The octupole polarizability of a two-scale Coulomb well, in three dimensions

One particle moves in the 3D continuum with H = −½∇² + V and V = −1/(3r) + [4/9 − 2/(3r)]/[1 + (1/3) exp(2r/3)]. The positive function ψ = exp(−r) + (1/3) exp(−r/3) solves Hψ = Eψ with E = −1/18, and so is the ground state. For W = r³ P₃(cos θ), bound α = 2⟨Wψ|(H − E)⁻¹|Wψ⟩/⟨ψ|ψ⟩ from both sides, using only averages in ψ. Bounds are rounded outwards. Widths are taken from the printed bounds; other table entries, intermediate steps and diagnostics use unrounded values.

As an exception, percentages come from the printed numbers.

The density ψ² has ⟨r⁴⟩ = 29421/32, ⟨r⁵⟩ = 6024501/640, ⟨r⁶⟩ = 35701407/320, ⟨r⁷⟩ ≈ 1.49698×10⁶ and ⟨r⁸⟩ ≈ 2.23870×10⁷. With u = rψ′/ψ, ⟨u²r⁴⟩ = 4073013/320, ⟨u²r⁵⟩ ≈ 168470 and ⟨u²r⁶⟩ ≈ 2.50299×10⁶, and by parts ⟨2urᵏ⟩ = −(k + 3)⟨rᵏ⟩. The angular factor Y = P₃(cos θ) has mean square 1/7, and −r²∇²Y = 12Y.

For a trial response Fψ, the energy above E is ½⟨|∇F|²⟩, so Hylleraas's principle reads α ≥ ⟨4FW − |∇F|²⟩. With F = f(r)Y this is (1/7)⟨4fr³ − f′² − 12f²/r²⟩. The best multiple of r³ gives Kirkwood's α ≥ (1/7)×(35701407/160)²/(617841/32) ≈ 368300. Adding r⁴ gives the matrix [617841/32, 18073503/80; 18073503/80, 249909849/80] and source v = (223134, 2.99396×10⁶), so f = 2.226 r³ + 0.7974 r⁴ and α ≥ (1/7)×(2.88417×10⁶) ≈ 412020.

From above, take any flow J that carries the induced charge, −∇·(ψ²J) = 2ψ²W. Then ⟨4FW − |∇F|²⟩ = ⟨|J|² − |J − ∇F|²⟩, so α ≤ ⟨|J|²⟩ (Thomson's principle), with no need for a gap. For J = aY r̂ + br∇Y, any a(r) fixes 12b = 2r⁴ + ra′ + (2 + 2u)a, and α ≤ (1/7)⟨a² + 12b²⟩. A purely angular flow gives α ≤ (1/21)⟨r⁸⟩ = 545817555/512 ≈ 1.067×10⁶. For a = cr², the bound is (1/84)[8.95482×10⁷ − 2×(35701407/32)c + Bc²], with B = 4×(4073013/320) − 28×(29421/32) = 2013543/80. At c = 2833445/63922 it is α ≤ 477400. Two terms have B = [25169.3, 297350; 297350, 4.09891×10⁶] and the source 5v, so a = 8.255 r² + 3.053 r³ and α ≤ 412280.

With n terms on each side (powers 3, 4, 5, 6, … in f, and one lower in a):
n | ms | α ≥ | α ≤ | width/α
1 | 1 | 368000 | 478000 | 27%
2 | 2 | 412020 | 412280 | 0.063%
3 | 4 | 412120 | 412250 | 0.032%
4 | 8 | 412164 | 412213 | 0.012%
6 | 21 | 412178.9 | 412184.4 | 0.0013%
8 | 30 | 412179.1 | 412181.3 | 0.00053%
12 | 67 | 412180.12 | 412180.57 | 0.00011%

Before rounding, the width is exactly ⟨|J − ∇F|²⟩. The flow accounts for 60% of it at n = 1 and 38% at n = 2. Kirkwood's value, 368388, is 11% too low. Read backwards with the last row, Unsöld's α ≤ 2⟨W²⟩/Δ limits the gap Δ from E to this channel's spectrum to at most 0.07734, which says less than the continuum's threshold, 1/18 above E.